Bounds on the spin states of an octahedral d⁴ complex

The cluster has seven orbitals and eight electrons, with model parameters in eV:
- ion A: orbitals xz, yz, xy, z² and x²−y² at ε = −12.4, with z² and x²−y² raised by 2; U = 6, J = 0.8
- ligand L: orbitals z² and x²−y² at ε = 0; no interaction
Each atom has Σ εᵢnᵢ + U Σ nᵢ↑nᵢ↓, plus Kanamori's (U − 5J/2)nᵢnⱼ − 2J Sᵢ·Sⱼ + J(c†ᵢ↑c†ᵢ↓cⱼ↓cⱼ↑ + h.c.) for each pair of its orbitals. The hopping −t Σσ (c†ᵢσ cⱼσ + h.c.) has t = 1.7 for A(z²)–L(z²) and A(x²−y²)–L(x²−y²). Ligand orbitals are named after the d orbitals whose symmetry they share.

E(S) is this finite model's lowest energy with total spin S, measured from −26 eV, the rounded minimum without hopping. Which spin is lowest, and how much of the Hilbert space does a proof need?

Bounds are rounded outwards (lower ones down, upper ones up, after a tiny safety margin that can shift even round values). Differences and percentages come from the printed numbers.

Write n(s) for an atom with n electrons and spin s. The atomic multiplets used below are
- A: 4(2) at −26; 4(1) at −24.253 and −20.8; 4(0) at −22.653; 5(5/2) at −22; 5(3/2) at −19.354, −18 and −16.4; 5(1/2) at −16.954; 6(2) at −10.8 and −8.8; 6(1) at −7.6; 6(0) at −6
- L: 0 for any filling

Sort the states of spin S into classes by the multiplet on each atom. If a state's parts have lengths xₖ, then ⟨H⟩ ≥ Σ fₖxₖ² − 2Σ τₖₗxₖxₗ, where fₖ is class k's atomic energy and τₖₗ, for l < k, is the norm of the hopping between two classes. So this comparison matrix's lowest eigenvalue bounds E(S) from below. H also conserves the parity of the electron count in each of {A(z²), L(z²)}, {A(x²−y²), L(x²−y²)}, A(xz), A(yz) and A(xy), so each parity sector can have its own matrix, and E(S) is at least the least of their bounds. Numerically a lowest state lies in (even, even, odd, even, odd) for S = 0, (even, even, even, odd, odd) for S = 1 and (odd, even, odd, odd, odd) for S = 2. There the matrix has 11 classes for S = 0, 16 classes for S = 1 and eight classes for S = 2, of which the table lists the main ones.

class | A L | f | τ to earlier rows, S = 0 | τ to earlier rows, S = 1 | τ to earlier rows, S = 2 | x² at the bound, S = 2 | true weight
1 | 4(2) 4(0) | 0 | no such state | no such state | – | 0.808 | 0.818
2 | 4(1) 4(0) | 1.747 | no such state | – | no such state | – | –
3 | 4(0) 4(0) | 3.347 | – | no such state | no such state | – | –
4 | 5(5/2) 3(1/2) | 4 | no such state | no such state | 1.86 to 1 | 0.125 | 0.123
5 | 4(1) 4(0) | 5.2 | no such state | – | no such state | – | –
6 | 5(3/2) 3(1/2) | 6.646 | no such state | 2.74 to 2, 0.371 to 5 | no such state | – | –
7 | 5(3/2) 3(1/2) | 8 | no such state | no such state | 1.94 to 1 | 0.046 | 0.042
8 | 5(1/2) 3(1/2) | 9.046 | 3.36 to 3 | 1.94 to 2, 0.262 to 5 | no such state | – | –
9 | 5(3/2) 3(1/2) | 9.6 | no such state | no such state | 1.20 to 1 | 0.013 | 0.012
10 | 6(2) 2(1) | 15.2 | no such state | 2.64 to 6 | no such state | – | –
11 | 6(2) 2(0) | 17.2 | no such state | no such state | 2.28 to 4, 1.70 to 7, 1.47 to 9 | 0.005 | 0.003
12 | 6(1) 2(0) | 18.4 | no such state | 1.93 to 6, 1.67 to 8 | no such state | – | –
13 | 6(1) 2(1) | 18.4 | 2.89 to 8 | 0.964 to 6, 2.36 to 8 | no such state | – | –
14 | 6(0) 2(0) | 20 | 2.36 to 8 | no such state | no such state | – | –
the rest | … | … | … | … | … | 0.003 | 0.002

With their entries unrounded, the whole matrices' lowest eigenvalues are at least 1.579, −0.089 and −1.348. Next, keep all states below a cut in f. Alone they give an upper bound. Keeping their coupling to the rest, whose own block is replaced by floors from its comparison matrix, gives a lower bound. For S = 2 the cuts keep 2, 5, 7, 43 and 67 of 140 states. The last row is a verified diagonalization, and the others took 3.0 s in all.

method | E(0) | E(1) | E(2)
classes by charge alone | ≥ 1.150 | ≥ −0.266 | ≥ −1.724
classes by multiplet | ≥ 1.539 | ≥ −0.163 | ≥ −1.350
classes by multiplet and parity | ≥ 1.579 | ≥ −0.089 | ≥ −1.348
cut at 1 eV | ≥ 1.579 | ≥ −0.089 | [−1.348, 0.001]
cut at 3 eV | ≥ 1.579 | [−0.089, 1.747] | [−1.348, 0.001]
cut at 6 eV | [1.579, 3.347] | [−0.089, 1.747] | [−1.348, −0.732]
cut at 10 eV | [1.579, 1.791] | [−0.089, 0.163] | [−1.348, −1.207]
cut at 16 eV | [1.579, 1.789] | [−0.066, 0.089] | [−1.308, −1.207]
all states | [1.5959, 1.5960] | [−0.0428, −0.0427] | [−1.3039, −1.3038]

For S = 2 the multiplet bound in the sector shown misses the last row's upper end by 0.0442 eV, or 3.4% of |E(2)|, which measures the gain from hopping. Making the true state's couplings between classes all negative changes nothing, so the slack comes from its parts not attaining the norms and floors. The ground state is a quintet, as the same diagonalization puts the spins not shown at or above 3.78 eV, and the triplet is 1261.0 to 1261.2 meV higher. Given its upper bound, the rows down to classes by charge alone already exclude the other spins shown.

With every hopping scaled, the bound by multiplet and parity and a numerical eigenvector give these brackets.

factor | E(0) | E(1) | E(2) | width/|E(2)|
0.25 | [3.22410, 3.22420] | [1.61970, 1.61999] | [−0.09222, −0.09196] | 0.28%
0.5 | [2.8682, 2.8697] | [1.2508, 1.2550] | [−0.3609, −0.3572] | 1.0%
1.5 | [−0.265, −0.210] | [−2.022, −1.865] | [−2.797, −2.640] | 5.9%
2 | [−2.481, −2.366] | [−4.359, −4.028] | [−4.583, −4.236] | 8.2%